Stability against breakup of charges (−1, −1, −1, +3) of masses (3, 3, 3, 1)

Four point charges move in continuous three-dimensional space, with H = Σ pᵢ²/2mᵢ + Σᵢ<ⱼ qᵢqⱼ/rᵢⱼ and ħ = 1. Particles 1 to 4 have charges −1, −1, −1, +3 and masses 3, 3, 3, 1. E is the bottom of the spectrum, at zero total momentum. No exclusion principle is imposed, as if identical particles were bosons or all had different internal states. Labels such as 14 name groups of particles. Is there a bound state, and by how much?

All bounds are rounded outwards (lower ones down, upper ones up). Percentages come from the printed numbers and, except the first trial function's, are rounded down.

By the HVZ theorem the continuum starts at the lowest breakup into two fragments. A trial energy proves binding only against lower bounds on those. A fragment with no attraction counts as 0, and a pair with attraction −g/r and ν = 1/mᵢ + 1/mⱼ has −g²/(2ν). Triples are bounded below by a verified local energy (Barta) or by their pairs. Upper bounds come from Gaussians or from their own breakups. Rounded outwards:
14, 24, 34: g = 3, ν = 4/3, energy −3.375
124, 134, 234: [−5.9710, −5.9618], at least 76% below its pair 14

The breakups, up to symmetry, are:
fragments | their charges | energy
124 + 3 | +1, −1 | [−5.9710, −5.9618]
12 + 34 | −2, +2 | −3.375
123 + 4 | −3, +3 | 0
The lowest is 124 + 3. If the lowest breakup has oppositely charged fragments, their 1/r tail binds them. Here every breakup is of that type. So the system is bound whatever a trial function gives.

A first trial function is exp(−Σ aᵢⱼrᵢⱼ²), with a₁₄ = a₂₄ = a₃₄ = 0.84 and the rest zero. Its kinetic energy is (3/2)Σaν ≈ (3/2)(3 × 0.84 × 4/3) ≈ 5.04. Each ⟨1/r⟩ is √(8/(πΩ)), where Ω is the pair's resistance in a network of conductances aᵢⱼ: Ω₁₂ = Ω₁₃ = Ω₂₃ = 2.381, Ω₁₄ = Ω₂₄ = Ω₃₄ = 1.190. The potential energy is 3 × 1.034 − 9 × 1.463 ≈ −10.07. The total, about −5.03, is 16% short of −5.9710.

Sums of such Gaussians, symmetrized and with every aᵢⱼ locally optimized as a random search adds terms, under a growing cap on their widths, give in ball arithmetic the upper bounds U. Margins are relative, and rounded down.
Gaussians | U | margin below −5.9710 | below −5.9618 (no proof) | seconds
1 | −6.63 | 11.0% | 11.2% | 0.04
3 | −7.24 | 21.2% | 21.4% | 0.1
8 | −7.31 | 22.4% | 22.6% | 0.5
20 | −7.3242 | 22.6% | 22.8% | 1.9
60 | −7.3254 | 22.6% | 22.8% | 5.1
200 | −7.3254 | 22.6% | 22.8% | 25

U first passes −5.9710 with one Gaussian. The system is bound, by at least 1.35. A separate splitting of H into triples gives E ≥ −7.648, so the binding energy is at most 1.69.

In the last trial state (⟨1/r⟩ is rounded so as to raise the energy, and ⟨r⟩ is uncertified):
pairs | qᵢqⱼ | ⟨1/r⟩ | ⟨r⟩ | ⟨r⟩ of the pair alone
12, 13, 23 | +1 | 1.4432 | 0.906 | –
14, 24, 34 | −3 | 2.1089 | 0.713 | 0.667